Ground-state bootstrap of a circuit of four Josephson junctions on three islands

Superconducting islands 1, 2 and 3 and the ground, 0, are joined by the junctions 1–0 (area 2), 1–2 (area 0.5), 1–3 (flux phase π/2) and 3–0. A junction of the default area, 1, has capacitance C and Josephson energy 10, in units of e²/2C. A further capacitance C joins each of 1–0, 2–0 and 3–0. H = 4nᵀc⁻¹n + V, where c is the capacitance matrix in units of C, nⱼ = −i ∂/∂φⱼ counts Cooper pairs, with no cut-off, and
  V = −20 cos φ₁ − 10 cos φ₃ + 10 sin(φ₁ − φ₃) − 5 cos(φ₁ − φ₂).
Bound the ground energy E₀ on both sides.

Bounds, including derived ones, are rounded outwards (lower ones down, upper ones up). Gaps and growth factors come from the printed numbers.

Here c = [4.5, −0.5, −1; −0.5, 1.5, 0; −1, 0, 3], so the charging energy is (9n₁² + 6n₁n₂ + 6n₁n₃ + 25n₂² + 2n₂n₃ + 13n₃²)/9. For an angle θ, write i[H, θ] = 2κm with [θ, m] = i, and V′ = i[m, V]. The stationarity of m sin tθ is the recursion 2κt⟨m cos tθ m⟩ = ⟨V′ sin tθ⟩ − ½κt³⟨cos tθ⟩. For instance, at t = 1:
  θ = φ₁: κ = 1, m = (3n₁ + n₂ + n₃)/3, V′ = (60 sin φ₁ + 10 sin φ₃ + 20 cos(φ₁ − φ₃) + 10 sin(φ₁ − φ₂))/3
    ⟨m cos θ m⟩ = (60 − 3⟨cos φ₁⟩ + 10⟨cos φ₂⟩ + 20⟨sin φ₃⟩ − 60⟨cos 2φ₁⟩ − 10⟨cos(φ₁ + φ₃)⟩ + 10⟨cos(φ₁ − φ₃)⟩ + 20⟨sin(2φ₁ − φ₃)⟩ − 10⟨cos(2φ₁ − φ₂)⟩)/12
  θ = φ₁ − φ₃: κ = 16/9, m = 0.375n₁ + 0.125n₂ − 0.625n₃, V′ = 7.5 sin φ₁ − 6.25 sin φ₃ + 10 cos(φ₁ − φ₃) + 1.25 sin(φ₁ − φ₂)
    ⟨m cos θ m⟩ = (225⟨cos φ₁⟩ + 270⟨cos φ₃⟩ − 64⟨cos(φ₁ − φ₃)⟩ + 45⟨cos(φ₂ − φ₃)⟩ − 270⟨cos(2φ₁ − φ₃)⟩ − 225⟨cos(φ₁ − 2φ₃)⟩ + 360⟨sin(2φ₁ − 2φ₃)⟩ − 45⟨cos(2φ₁ − φ₂ − φ₃)⟩)/256

For a real periodic F, H is the local energy ε = (H exp F)/exp F plus a positive form in the operators ∂ⱼ − ∂ⱼF. Take
  F = 2.5 cos φ₁ + 1.3 cos φ₃ − 1.2 sin(φ₁ − φ₃) + 0.6 cos(φ₁ − φ₂)
  ∂₁F = −2.5 sin φ₁ − 1.2 cos(φ₁ − φ₃) − 0.6 sin(φ₁ − φ₂)
  ∂₂F = 0.6 sin(φ₁ − φ₂)
  ∂₃F = −1.3 sin φ₃ + 1.2 cos(φ₁ − φ₃)
  ε = (−11134 − 31500 cos φ₁ + 3120 sin φ₁ − 1800 cos φ₂ − 14620 cos φ₃ − 3600 sin φ₃ + 5625 cos 2φ₁ + 1950 cos(φ₁ + φ₃) − 1950 cos(φ₁ − φ₃) + 14160 sin(φ₁ − φ₃) − 5640 cos(φ₁ − φ₂) + 576 sin(φ₂ − φ₃) + 2197 cos 2φ₃ − 3600 sin(2φ₁ − φ₃) + 1800 cos(2φ₁ − φ₂) − 3120 sin(φ₁ − 2φ₃) + 312 cos(φ₁ − φ₂ + φ₃) − 312 cos(φ₁ − φ₂ − φ₃) − 2304 cos(2φ₁ − 2φ₃) − 576 sin(2φ₁ − φ₂ − φ₃) + 1008 cos(2φ₁ − 2φ₂))/1800
A sum of squares proves ε ≥ −33.1, so E₀ ≥ −33.1.

At level L, an operator O combines products of up to L of V's exponentials, and of up to L − 1 with one nⱼ. Every state has ⟨O†O⟩ ≥ 0, and the ground state is stationary and has ⟨O†[H, O]⟩ ≥ 0 too. The least and greatest ⟨H⟩ that they allow bound E₀, by exactly checked semidefinite duals. The gap is from the lower bound to the best trial energy, relative to the zero-point energy, E₀ − min V ≈ 8.98.

L | operators | lower, from ⟨O†O⟩ alone | lower | upper | gap | seconds
1 | 12 | −31.82 | −31.72 | none | 0.055 | 0.1
2 | 62 | −31.263 | −31.2340 | −30.38 | 7.9×10⁻⁴ | 35

Trial states give E₀ ≤ −30.65 (a product state) and E₀ ≤ −31.2269 (all |nⱼ| ≤ 9). With constraints left out at level 2:

restriction | lower | distance from the best trial energy grows by
no new operator uses φ₁ | −31.239 | ×1.7
no new operator uses φ₁ − φ₂ | −31.46 | ×33
no new operator uses φ₃ | −31.2356 | ×1.2

The constraints bound other means too. The last two columns are uncertified.

mean of | certified at level 2, with ⟨H⟩ ≤ the trial energy | an optimum of ⟨O†O⟩ ≥ 0 at level 1 | product state
cos φ₁ | [0.88875, 0.88917] | 0.89 | 0.90
cos(φ₁ − φ₂) | [0.714, 0.731] | 0.73 | 0.67
sin(φ₁ − φ₃) | [−0.69739, −0.69681] | −0.70 | −0.65
cos φ₃ | [0.71148, 0.71209] | 0.71 | 0.73

With a flux phase of 0 on junction 1–3 instead, level 2 and a trial state put E₀ in [−35.5120, −35.5049], lower by at least 4.27. With a flux phase of π on junction 1–3 instead, level 2 and a trial state put E₀ in [−20.729, −20.715], higher by at least 10.4. The harmonic approximation min V + ½Σω, with min V ≈ −40.203 and ω ≈ 4.73, 6.40, 7.61, gives −30.833, which is provably too high.